Ising model on the fcc lattice, with J₁, J₂ and J₃

The infinite fcc lattice consists of the integer points (x, y, z) with x + y + z even, with metric R² = x² + y² + z². Each site has a spin σ = ±1, and H = Σ J σᵢσⱼ, counting each pair once, with couplings labelled by symmetry class.

class | R² | example | pairs per site
1 | 2 | (0,0,0) to (1,1,0) | 6
2 | 4 | (0,0,0) to (2,0,0) | 3
3 | 6 | (0,0,0) to (2,1,1) | 12

Bound the ground-state energy per site, E₀, for (J₁, J₂, J₃) = (2, 1, −1), (−4, 1, 1), (−12, 13, 7), (−5, −1, 2), (1, −1, 1), (−3, −3, 1) and (4, 3, −1).

With spatial averages C = ⟨σᵢσⱼ⟩, the energy per site is E = 6J₁C₁ + 3J₂C₂ + 12J₃C₃. An inequality that holds in every state of a small cluster can be averaged over all the cluster's symmetry images. That makes it a linear constraint on these moments in any configuration, periodic or not. Below, a, b, c, … are the values on a cluster's sites, in order, and brackets give the classes of their pairs. Each step adds a constraint that the last optimum violates, and minimizes E again. The steps were picked from a wider search, with the final certificate known.

For (2, 1, −1), E = 12C₁ + 3C₂ − 12C₃. Term by term, E ≥ −27 at the moments (C₁, C₂, C₃) = (−1, −1, 1).
On the triangle a (2,0,0), b (1,1,0), c (0,−1,1) [ab in class 1; ac, bc in 3], ⟨(a+b−c)²⟩ = 3 + 2C₁ − 4C₃ ≥ 1, as the sum is odd, so L₁ = 1 + C₁ − 2C₃ ≥ 0. It was −2 at the last optimum; now linear programming gives E ≥ −15 at (−1, −1, 0).
On the right triangle a (0,0,0), b (2,0,0), c (1,1,0) [ac, bc in 1; ab in 2], (a+b+c)² ≥ 1 gives L₂ = 1 + 2C₁ + C₂ ≥ 0. It was −2; now E ≥ −9 at (−1, 1, 0).
On (0,0,0), (1,1,0), (1,0,1) [all pairs in class 1], (a+b+c)² ≥ 1 gives L₃ = 1 + 3C₁ ≥ 0. It was −2, but (−1/3, −1/3, 1/3) still reaches −9.
On a (0,0,0), b (1,1,0), c (2,1,1), d (1,2,1), e (0,0,2) [ab, bc, bd, cd in 1; ae in 2; ac, ad, be, ce, de in 3], ⟨(b+c+d−a−e)²⟩ = 5 + 4C₁ + 2C₂ − 10C₃ ≥ 1, so L₄ = 2 + 2C₁ + C₂ − 5C₃ ≥ 0. It was −2/3; now E ≥ −37/5 at (−1/3, −1/3, 1/5).
On a (1,−1,0), b (0,0,0), c (2,0,0), d (1,1,0), e (1,0,1) [ab, ac, ae, bd, be, cd, ce, de in 1; ad, bc in 2], ⟨(a+b+c+d+e)²⟩ = 5 + 16C₁ + 4C₂ ≥ 1, so L₅ = 1 + 4C₁ + C₂ ≥ 0. It was −2/3; now E ≥ −7 at (−1/3, 1/3, 1/3).
The certificate is E + 7 = (8/3)L₁ + (4/3)L₄ + (5/3)L₅, in which no term is negative. From above, a search of periodic cells suggests σ = −1 only where 2x + z ≡ 0, 1 mod 4 (4-site cell, chalcopyrite-like order). Per cell 16 of 24, 4 of 12 and 16 of 48 pairs are antiparallel, which matches the optimum, so E₀ = −7.
Relative to the ordering energy (a uniformly random configuration’s energy minus this one’s), 7, the gap went 286%, 114%, 29%, 29%, 5.7%, 0, and dropping one constraint reopens it to 29% (L₄) or 5.7% (L₅). Dropping just L₁ costs nothing. For general couplings the multipliers are (10J₁ − 20J₂ − 8J₃)/3 on L₁, (8J₂ − 4J₁ − 4J₃)/3 on L₄ and (4J₁ + J₂ + 4J₃)/3 on L₅. Varying J₂ alone, the proof holds for 1/2 ≤ J₂ ≤ 7/5.

For (−4, 1, 1), E = −24C₁ + 3C₂ + 12C₃. With L₁ to L₅, E ≥ −39 at (1, −1, −1).
On (0,0,0), (1,1,0), (−1,0,1) [ab, ac in 1; bc in 3], (b+c−a)² ≥ 1 gives L₆ = 1 − 2C₁ + C₃ ≥ 0. It was −2; now E ≥ −15 at (3/4, −1, 1/2).
On the sites of L₂, (a+b−c)² ≥ 1 gives L₇ = 1 − 2C₁ + C₂ ≥ 0. It was −3/2, but (0, −1, −1) still reaches −15.
On (1,2,−1), (0,0,0), (2,1,1) [all pairs in class 3], (a+b+c)² ≥ 1 gives L₈ = 1 + 3C₃ ≥ 0. It was −2; now E ≥ −13 at (1/3, −1/3, −1/3).
On a (2,1,−1), b (0,0,0), c (1,1,0), d (0,2,0), e (2,1,1) [ac, bc, cd, ce in 1; ae, bd in 2; ab, ad, be, de in 3], ⟨(a+b−c+d+e)²⟩ = 5 − 8C₁ + 4C₂ + 8C₃ ≥ 1, so L₉ = 1 − 2C₁ + C₂ + 2C₃ ≥ 0. It was −2/3; now E ≥ −12 at (1/2, 0, 0).
The certificate is E + 12 = 9L₆ + (3/2)L₇ + (3/2)L₉. Take σ = −1 only where x + y − z ≡ 0, 2 mod 8 (4-site cell). Per cell 6 of 24, 6 of 12 and 24 of 48 pairs are antiparallel, which matches the optimum, so E₀ = −12.
Relative to the ordering energy, 12, the gap went 225%, 25%, 25%, 8.3%, 0, and dropping one constraint reopens it to 75% (L₆), 15% (L₇) or 8.3% (L₉). As C₁ = 1/2 − (1/2)L₆ − (1/4)L₇ + (1/4)L₉, any configuration within ε of E₀ has 1/2 − (1/6)ε ≤ C₁ ≤ 1/2 + (1/6)ε.

For (−12, 13, 7), E = −72C₁ + 39C₂ + 84C₃. With L₁ to L₉, E ≥ −125/3 at (−1/9, −5/9, −1/3).
On (0,0,0), (2,0,0), (1,2,1) [ab in 2; ac, bc in 3], (a+b+c)² ≥ 1 gives L₁₀ = 1 + C₂ + 2C₃ ≥ 0. It was −2/9; now E ≥ −41 at (0, −1/3, −1/3).
On a (2,1,−1), b (0,0,0), c (0,2,0), d (1,0,1), e (2,1,1) [bd, de in 1; ae, bc in 2; ab, ac, ad, be, cd, ce in 3], ⟨(a+b+c+d+e)²⟩ = 5 + 4C₁ + 4C₂ + 12C₃ ≥ 1, so L₁₁ = 1 + C₁ + C₂ + 3C₃ ≥ 0. It was −1/3; now E ≥ −121/3 at (1/9, −1/9, −1/3).
On a (0,1,−1), b (2,1,−1), c (0,0,0), d (2,0,0), e (1,1,0), f (1,0,1), g (1,2,1) [ac, ae, bd, be, ce, cf, de, df, ef, eg in 1; ab, cd, fg in 2; ad, af, ag, bc, bf, bg, cg, dg in 3], ⟨(a+b+c+d−e+f+g)²⟩ = 7 − 4C₁ + 6C₂ + 16C₃ ≥ 1, so L₁₂ = 3 − 2C₁ + 3C₂ + 8C₃ ≥ 0. It was −2/9; now E ≥ −40 at (1/6, 0, −1/3).
The certificate is E + 40 = L₈ + (69/2)L₉ + (3/2)L₁₂. Take σ = +1 only at (0,1,−1), (0,0,0), (−1,1,0), (0,2,0), (2,2,0), (0,−1,1), (−1,0,1), (1,−1,2), (0,0,2), (2,0,2), (2,2,2), (1,0,3), with periods (3,3,0), (3,0,3), (0,3,3) (27-site cell). Per cell 66 of 162, 48 of 81 and 198 of 324 pairs are antiparallel, and the moments are (5/27, −5/27, −2/9), so −40 ≤ E₀ ≤ −353/9. The gap, 1/3 + (3/2)·(8/27) = 7/9, comes from L₈ = 1/3 and L₁₂ = 8/27. The search did not close it.
Relative to the ordering energy, 353/9, the gap went 6.2%, 4.5%, 2.8%, 2.0%, and dropping one constraint widens it to 3.3% (L₈), 36% (L₉) or 2.8% (L₁₂). The simpler choice of σ = −1 only where x + y − z ≡ 0 mod 4 (2-site cell, L1₁ order) has moments (0, −1, 0), so the certificate's nonzero term is L₈ = 1, and it lies 1 above the lower bound.

For (−5, −1, 2), E = −30C₁ − 3C₂ + 24C₃. With L₁ to L₁₂, E ≥ −21 at (1/3, 1, −1/3).
On (0,0,0), (2,0,0), (0,1,1) [ac in 1; ab in 2; bc in 3], (b+c−a)² ≥ 1 gives L₁₃ = 1 − C₁ − C₂ + C₃ ≥ 0. It was −2/3; now E ≥ −19 at (1/3, 1/3, −1/3).
The certificate is E + 19 = (27/2)L₆ + (5/2)L₈ + 3L₁₃. Take σ = −1 only where z ≡ 0, 1 mod 4 (4-site cell). Per cell 8 of 24, 4 of 12 and 32 of 48 pairs are antiparallel, which matches the optimum, so E₀ = −19.
Relative to the ordering energy, 19, the gap went 11%, 0, and dropping one constraint reopens it to 11% (L₆) or 11% (L₁₃). Dropping just L₈ costs nothing. For general couplings the multipliers are (3J₂ − 6J₁)/2 on L₆, (2J₁ + J₂ + 8J₃)/2 on L₈ and −3J₂ on L₁₃. Varying J₂ alone, the proof holds for −6 ≤ J₂ ≤ 0. Below −6 the structure is beaten by σ = +1 everywhere, with moments (1, 1, 1).

For (1, −1, 1), E = 6C₁ − 3C₂ + 12C₃. With L₁ to L₁₃, E ≥ −9 at (−1/3, 1, −1/3).
The certificate is E + 9 = 2L₃ + 4L₈ + 3(1 − C₂). Take σ = −1 only where y ≡ 0 mod 2 (2-site cell, L1₀ order). Per cell 8 of 12, 0 of 6 and 16 of 24 pairs are antiparallel, which matches the optimum, so E₀ = −9.
Relative to the ordering energy, 9, dropping one constraint reopens the gap to 11% (L₃) or 17% (L₈). For general couplings the multipliers are 2J₁ on L₃, 4J₃ on L₈ and −3J₂ on (1 − C₂). Varying J₃ alone, the proof holds for J₃ ≥ 0.

For (−3, −3, 1), E = −18C₁ − 9C₂ + 12C₃. With L₁ to L₁₃, E ≥ −15 at (1, 1, 1).
The certificate is E + 15 = 6L₆ + 6L₁₃ + 3(1 − C₂). Take σ = +1 everywhere. Per cell 0 of 6, 0 of 3 and 0 of 12 pairs are antiparallel, which matches the optimum, so E₀ = −15.
Relative to the ordering energy, 15, dropping one constraint reopens the gap to 27% (L₁₃). Dropping just L₆ costs nothing. As C₁ = 1 − L₆ + L₁₃ − (1 − C₂), and C₁ ≤ 1 always, any configuration within ε of E₀ has 1 − (1/3)ε ≤ C₁ ≤ 1.

For (4, 3, −1), E = 24C₁ + 9C₂ − 12C₃. With L₁ to L₁₃, E ≥ −57/5 at (0, −1, 1/5).
On the sites of L₁₀, (a+b−c)² ≥ 1 gives L₁₄ = 1 + C₂ − 2C₃ ≥ 0. It was −2/5; now E ≥ −21/2 at (−1/8, −1/2, 1/4).
On a (1,0,−1), b (0,1,−1), c (2,1,−1), d (1,2,−1), e (0,0,0), f (2,0,0), g (−1,1,0), k (1,1,0), l (0,2,0), m (2,2,0), o (1,0,1), p (0,1,1), r (2,1,1), s (1,2,1), add these lines, whose means follow the arrows:
  4(bg + eg + gl + gp) + 3(be + bl + ep + lp) + 2(bk + ck + ek + fk + kl + km + kp + kr) + ac + af + cd + cf + cm + dm + fo + fr + mr + ms + or + rs − (ab + ae + bd + dl + eo + ls + op + ps) → 48C₁
  3(bp + el) + 2gk + ad + ao + bc + cr + ds + ef + fm + lm + os + pr → 18C₂
  −2(ag + al + ap + bo + bs + de + dg + dp + es + go + gs + lo) → −24C₃
Over 2¹⁴ states the least sum is −18, so L₁₅ = 3 + 8C₁ + 3C₂ − 4C₃ ≥ 0. It was −1/2; now E ≥ −9 at (−1/3, 1/3, 1/3).
The certificate is E + 9 = 3L₁₅. Take σ = −1 only where x + y − z ≡ 0 mod 4 (2-site cell, L1₁ order). Per cell 6 of 12, 6 of 6 and 12 of 24 pairs are antiparallel, and the moments are (0, −1, 0), so E₀ = −9.
Relative to the ordering energy, 9, the gap went 27%, 17%, 0, and dropping one constraint reopens it to 17% (L₁₅). The simpler choice of σ = +1 everywhere has moments (1, 1, 1), so the certificate's nonzero term is L₁₅ = 10, and it lies 3·10 = 30 above the lower bound.

The searches whose results were kept took 2 s.